Ground-state bootstrap of a circuit of five Josephson junctions on four islands

Superconducting islands 1, 2, 3 and 4 and the ground, 0, are joined by the junctions 1–2, 1–4, 2–0, 2–3 (flux phase π) and 3–0. A junction of the default area, 1, has capacitance C and Josephson energy 2, in units of e²/2C. A further capacitance 0.5C joins each of 1–2, 2–3 and 3–4. H = 4nᵀc⁻¹n + V, where c is the capacitance matrix in units of C, nⱼ = −i ∂/∂φⱼ counts Cooper pairs, with no cut-off, and
  V = −2 cos φ₂ − 2 cos φ₃ − 2 cos(φ₁ − φ₄) − 2 cos(φ₁ − φ₂) + 2 cos(φ₂ − φ₃).
Bound the ground energy E₀ on both sides.

Bounds, including derived ones, are rounded outwards (lower ones down, upper ones up). Gaps and growth factors come from the printed numbers.

Here c = [2.5, −1.5, 0, −1; −1.5, 4, −1.5, 0; 0, −1.5, 3, −0.5; −1, 0, −0.5, 1.5], so the charging energy is 4.36n₁² + 4.56n₁n₂ + 3.44n₁n₃ + 6.96n₁n₄ + 2.44n₂² + 3.12n₂n₃ + 4.08n₂n₄ + 2.44n₃² + 3.92n₃n₄ + 5.64n₄². The ground state is invariant under (φ₁, φ₂, φ₃, φ₄) → (−φ₁, −φ₂, −φ₃, −φ₄). For an angle θ, write i[H, θ] = 2κm with [θ, m] = i, and V′ = i[m, V]. The stationarity of m sin tθ is the recursion 2κt⟨m cos tθ m⟩ = ⟨V′ sin tθ⟩ − ½κt³⟨cos tθ⟩. For instance, at t = 1:
  θ = φ₁ − φ₄: κ = 3.04, m = (11n₁ + 3n₂ − 3n₃ − 27n₄)/38, V′ = (3 sin φ₂ − 3 sin φ₃ + 38 sin(φ₁ − φ₄) + 8 sin(φ₁ − φ₂) − 6 sin(φ₂ − φ₃))/19
    ⟨m cos θ m⟩ = (950 − 1444⟨cos(φ₁ − φ₄)⟩ + 200⟨cos(φ₂ − φ₄)⟩ − 75⟨cos(φ₁ + φ₂ − φ₄)⟩ + 75⟨cos(φ₁ + φ₃ − φ₄)⟩ − 75⟨cos(φ₁ − φ₃ − φ₄)⟩ + 75⟨cos(φ₁ − φ₂ − φ₄)⟩ − 950⟨cos(2φ₁ − 2φ₄)⟩ − 200⟨cos(2φ₁ − φ₂ − φ₄)⟩ + 150⟨cos(φ₁ + φ₂ − φ₃ − φ₄)⟩ − 150⟨cos(φ₁ − φ₂ + φ₃ − φ₄)⟩)/5776
  θ = φ₁ − φ₂: κ = 2.24, m = (13n₁ − n₂ + n₃ + 9n₄)/14, V′ = (−sin φ₂ + sin φ₃ + 4 sin(φ₁ − φ₄) + 14 sin(φ₁ − φ₂) + 2 sin(φ₂ − φ₃))/7
    ⟨m cos θ m⟩ = (350 + 25⟨cos φ₁⟩ − 50⟨cos(φ₁ − φ₃)⟩ − 392⟨cos(φ₁ − φ₂)⟩ + 100⟨cos(φ₂ − φ₄)⟩ − 25⟨cos(φ₁ − φ₂ + φ₃)⟩ + 25⟨cos(φ₁ − φ₂ − φ₃)⟩ − 25⟨cos(φ₁ − 2φ₂)⟩ − 100⟨cos(2φ₁ − φ₂ − φ₄)⟩ − 350⟨cos(2φ₁ − 2φ₂)⟩ + 50⟨cos(φ₁ − 2φ₂ + φ₃)⟩)/1568

For a real periodic F, H is the local energy ε = (H exp F)/exp F plus a positive form in the operators ∂ⱼ − ∂ⱼF. Take
  F = 0.45 cos φ₂ + 0.45 cos φ₃ + 0.39 cos(φ₁ − φ₄) + 0.5 cos(φ₁ − φ₂) − 0.52 cos(φ₂ − φ₃)
  ∂₁F = −0.39 sin(φ₁ − φ₄) − 0.5 sin(φ₁ − φ₂)
  ∂₂F = −0.45 sin φ₂ + 0.5 sin(φ₁ − φ₂) + 0.52 sin(φ₂ − φ₃)
  ∂₃F = −0.45 sin φ₃ − 0.52 sin(φ₂ − φ₃)
  ∂₄F = 0.39 sin(φ₁ − φ₄)
  ε = −1.243244 − 0.036 cos φ₁ − 0.69608 cos φ₂ − 0.69608 cos φ₃ − 0.8144 cos(φ₁ − φ₄) + 0.0832 cos(φ₁ − φ₃) − 0.88 cos(φ₁ − φ₂) + 0.24705 cos 2φ₂ + 0.3159 cos(φ₂ + φ₃) − 0.1248 cos(φ₂ − φ₄) + 0.7689 cos(φ₂ − φ₃) + 0.24705 cos 2φ₃ + 0.04212 cos(φ₁ + φ₂ − φ₄) − 0.04212 cos(φ₁ + φ₃ − φ₄) + 0.04212 cos(φ₁ − φ₃ − φ₄) + 0.036 cos(φ₁ − φ₂ + φ₃) − 0.04212 cos(φ₁ − φ₂ − φ₄) − 0.036 cos(φ₁ − φ₂ − φ₃) + 0.036 cos(φ₁ − 2φ₂) − 0.20592 cos(2φ₂ − φ₃) − 0.20592 cos(φ₂ − 2φ₃) + 0.231192 cos(2φ₁ − 2φ₄) + 0.1248 cos(2φ₁ − φ₂ − φ₄) + 0.28 cos(2φ₁ − 2φ₂) − 0.097344 cos(φ₁ + φ₂ − φ₃ − φ₄) + 0.097344 cos(φ₁ − φ₂ + φ₃ − φ₄) − 0.0832 cos(φ₁ − 2φ₂ + φ₃) + 0.237952 cos(2φ₂ − 2φ₃)
A sum of squares proves ε ≥ −3.34, so E₀ ≥ −3.34.

At level L, an operator O combines products of up to L of V's exponentials, and of up to L − 1 with one nⱼ. Every state has ⟨O†O⟩ ≥ 0, and the ground state is stationary and has ⟨O†[H, O]⟩ ≥ 0 too. The least and greatest ⟨H⟩ that they allow bound E₀, by exactly checked semidefinite duals. The gap is from the lower bound to the best trial energy, relative to the energy gained from V, −E₀ ≈ 2.52.

L | operators | lower, from ⟨O†O⟩ alone | lower | upper | gap | seconds
1 | 15 | −3.30 | −2.91 | none | 0.15 | 0.1
2 | 99 | −2.579 | −2.5307 | −0.75 | 0.0023 | 120

Trial states give E₀ ≤ −0.98 (a product state) and E₀ ≤ −2.5248 (all |nⱼ| ≤ 6). The bootstrap's upper bound can't pass about −1.96, the ground energy with n shifted by (0, 0, 0, 0.5), whose commutators are the same. With constraints left out at level 2:

restriction | lower | distance from the best trial energy grows by
no product of two exponentials | −2.607 | ×14
no new operator uses φ₁ − φ₄ | −2.65 | ×21
no new operator uses φ₁ − φ₂ | −2.65 | ×21

The constraints bound other means too. The last two columns are uncertified.

mean of | certified at level 2, with ⟨H⟩ ≤ the trial energy | an optimum of ⟨O†O⟩ ≥ 0 at level 1 | product state
cos(φ₁ − φ₂) | [0.571, 0.619] | 0.64 | 0.15
cos(φ₁ − φ₄) | [0.487, 0.537] | 0.58 | 0.026

With a flux phase of 0 on junction 2–3 instead, level 2 and a trial state put E₀ in [−3.995, −3.981], lower by at least 1.45. Second-order perturbation theory gives −4.33, which is provably too low. The harmonic approximation min V + ½Σω, with min V ≈ −7 and ω ≈ 2.06, 2.83, 2.91, 3.70, gives −1.25, which is provably too high.